Band minimum with Rashba spin–orbit coupling and a Zeeman term, in a centred rectangular lattice with plane group cm

A spin-½ particle in the infinite plane has H = p² + 0.6 p₁σy − 0.6 p₂σx + 0.2 σz + V, where p₁ and p₂ are the components of −i∇ along ∇x and across it (on the side of ∇y), and

V = C₁ + 0.8 C₂ + 0.5 C₃
C₁ = cos x cos y
C₂ = cos x sin y
C₃ = cos 2y

The coordinates are the phases bᵢ·r of the conventional cell's reciprocal basis, so ∇² = ∂x² + 0.75∂y², with energies in units of ħ²b₁²/2m. Reciprocal vectors G = (h, j) have integer entries with h + j even, and |G|² = h² + 0.75j². Bound its least energy E₁ over all Bloch vectors. Γ is the point k = 0.

Bounds are rounded outwards (lower ones down, upper ones up), and squared distances are rounded up. Percentages come from the printed numbers.

Term by term V ≥ −(1×1 + 0.8×1 + 0.5×1) = −2.3, and subdividing the cell proves V ≥ v = −1.48. First bound E₀, the least energy of p² + V, whose eigenfunction is positive and so fully symmetric.

function | t = p² | mean square
f₁ = 1 | 0 | 1
f₂ = cos x cos y | 1.75 | 1/4
f₃ = cos x sin y | 1.75 | 1/4
f₄ = cos 2y | 3 | 1/2
f₅ = sin 2y | 3 | 1/2
f₆ = cos 2x | 4 | 1/2
f₇ = cos 2x cos 2y | 7 | 1/4
f₈ = cos 2x sin 2y | 7 | 1/4
f₉ = cos x cos 3y | 7.75 | 1/4

C₁f₁ = f₂
C₂f₁ = f₃
C₃f₁ = f₄
Vf₁ = f₂ + 0.8 f₃ + 0.5 f₄
C₁f₂ = (1/4) f₁ + (1/4) f₄ + (1/4) f₆ + (1/4) f₇
C₂f₂ = (1/4) f₅ + (1/4) f₈
C₃f₂ = (1/2) f₂ + (1/2) f₉
Vf₂ = 0.25 f₁ + 0.25 f₂ + 0.25 f₄ + 0.2 f₅ + 0.25 f₆ + 0.25 f₇ + 0.2 f₈ + 0.25 f₉

Orthogonal to f₁ and f₂, p² + V ≥ t + v ≥ 1.75 − 1.48 = 0.27. So E = −0.393 is a lower bound if the Schur complement of p² + V − E on f₁ and f₂ is nonnegative. Each other function lowers that by at most the product of its couplings over t + v − E, which leaves [[a, b], [b, c]], with
a = 0.393 − 0.16/0.663 − 0.125/1.913 ≥ 0.0863
c = 0.59825 − 0.05125/1.913 − 0.03125/2.913 − 0.025625/5.913 − 0.015625/6.663 ≥ 0.554
|b| = |0.25 − 0.0625/1.913| ≤ 0.2174
As a > 0 and ac ≥ b², E₀ ≥ −0.393. From above, f₁ + u f₂ has energy (0.5 u + 0.5 u²)/(1 + 0.25 u²), and u = −0.47 gives E₀ ≤ −0.118. More functions give −0.2546 ≤ E₀ ≤ −0.2545.

Without V the least energy is min [p² − √(0.36 p² + 0.04)] = −0.2, so E₁ ≥ −1.680. Multiplying the minimizing spinor plane wave by that eigenfunction gives E₁ ≤ E₀ − 0.2 ≤ −0.454. Completing squares, H = (p₁ + 0.3σy)² + (p₂ − 0.3σx)² − 0.18 + 0.2σz + V. A gauge field, even a matrix one, can't bring the kinetic energy below that of the spinor's modulus, so this diamagnetic inequality gives E₁ ≥ E₀ − 0.18 − 0.2 ≥ −0.635. Or give a share s of p² to the spin terms and the rest to V, and add the two parts' least energies. These rows include the best of s = 0.1, 0.2, …, 0.9:

s | spin part ≥ | lattice part ≥ | E₁ ≥
0.2 | −0.473 | −0.310 | −0.783
0.4 | −0.270 | −0.394 | −0.664
0.6 | −0.217 | −0.529 | −0.746

V's symmetries, with the spin turned to match and time reversed for each reflection, leave 1/2 of the zone, a quadrilateral with corners (7/8, 0), (1/8, 1), (−1/8, 1) and (−7/8, 0). Keep 82 spinor waves, and use H ≥ p² − 0.6 |p| − 1.68 on the rest, with |p| ≥ |G| − max |k|, in a Schur complement at energy 0.8, to get a lower matrix. Cut the domain into cells, and let μ be the lower matrix's least eigenvalue at k, which is at most the lowest band there. For any point c, μ − |k − c|² is concave in k, so its least value at the corners bounds the whole cell. With rounded entries, eight triangles give E₁ ≥ −0.618:

corners | μ there | c | squared distance to c | least difference
(−7/16, 0), (−1/2, 1/2), (−7/8, 0) | −0.457, −0.416, −0.348 | (−0.53, 0.18) | 0.033, 0.078, 0.144 | −0.494
(0, 0), (−1/2, 1/2), (−7/16, 0) | −0.494, −0.416, −0.457 | (−0.21, 0.21) | 0.078, 0.148, 0.085 | −0.572
(0, 0), (−1/8, 1), (−1/2, 1/2) | −0.494, −0.331, −0.416 | (−0.07, 0.39) | 0.119, 0.283, 0.194 | −0.614
(3/8, 1/2), (−1/8, 1), (0, 0) | −0.423, −0.331, −0.494 | (−0.05, 0.39) | 0.190, 0.285, 0.117 | −0.616
(3/8, 1/2), (1/8, 1), (−1/8, 1) | −0.423, −0.348, −0.331 | (0.18, 0.7) | 0.069, 0.071, 0.161 | −0.492
(1/2, 1/2), (1/8, 1), (3/8, 1/2) | −0.416, −0.348, −0.423 | (0.35, 0.7) | 0.053, 0.119, 0.031 | −0.469
(7/8, 0), (3/8, 1/2), (0, 0) | −0.331, −0.423, −0.494 | (0.34, 0) | 0.287, 0.189, 0.116 | −0.618
(7/8, 0), (1/2, 1/2), (3/8, 1/2) | −0.331, −0.416, −0.423 | (0.57, 0.3) | 0.161, 0.035, 0.069 | −0.492

Ritz's value at about (−0.027, 0), found by the bisection below, gives E₁ ≤ −0.494030. The slack is the distance to the best upper bound, as a share of E₀ − E₁ ≈ 0.240. Now bisect the worst cell repeatedly, each half keeping its parent's bound if that is better. Here the corner values and distances aren't rounded.

method | E₁ ≥ | slack | time
diamagnetic | −0.635 | 59% | –
sharing, s = 0.4 | −0.664 | 71% | –
two triangles | −1.105 | 255% | 13 ms
eight triangles | −0.613 | 50% | 73 ms
30 triangles | −0.4973 | 1.4% | 0.3 s
120 triangles | −0.494048 | 0.0075% | 1.2 s

So −0.494048 ≤ E₁ ≤ −0.494030. At Γ the band is at least −0.49391, so the minimum isn't there. The spin terms gain between 1.19 and 1.20 times what they do without V. At other couplings:

spin–orbit terms times | E₀ − E₁ | without V | a near-best k
0.5 | [0.208, 0.209] | 0.200 | (0, 0)
1 | [0.239, 0.240] | 0.200 | (−0.03, 0)
1.5 | [0.348, 0.349] | 0.252 | (−0.50, 0)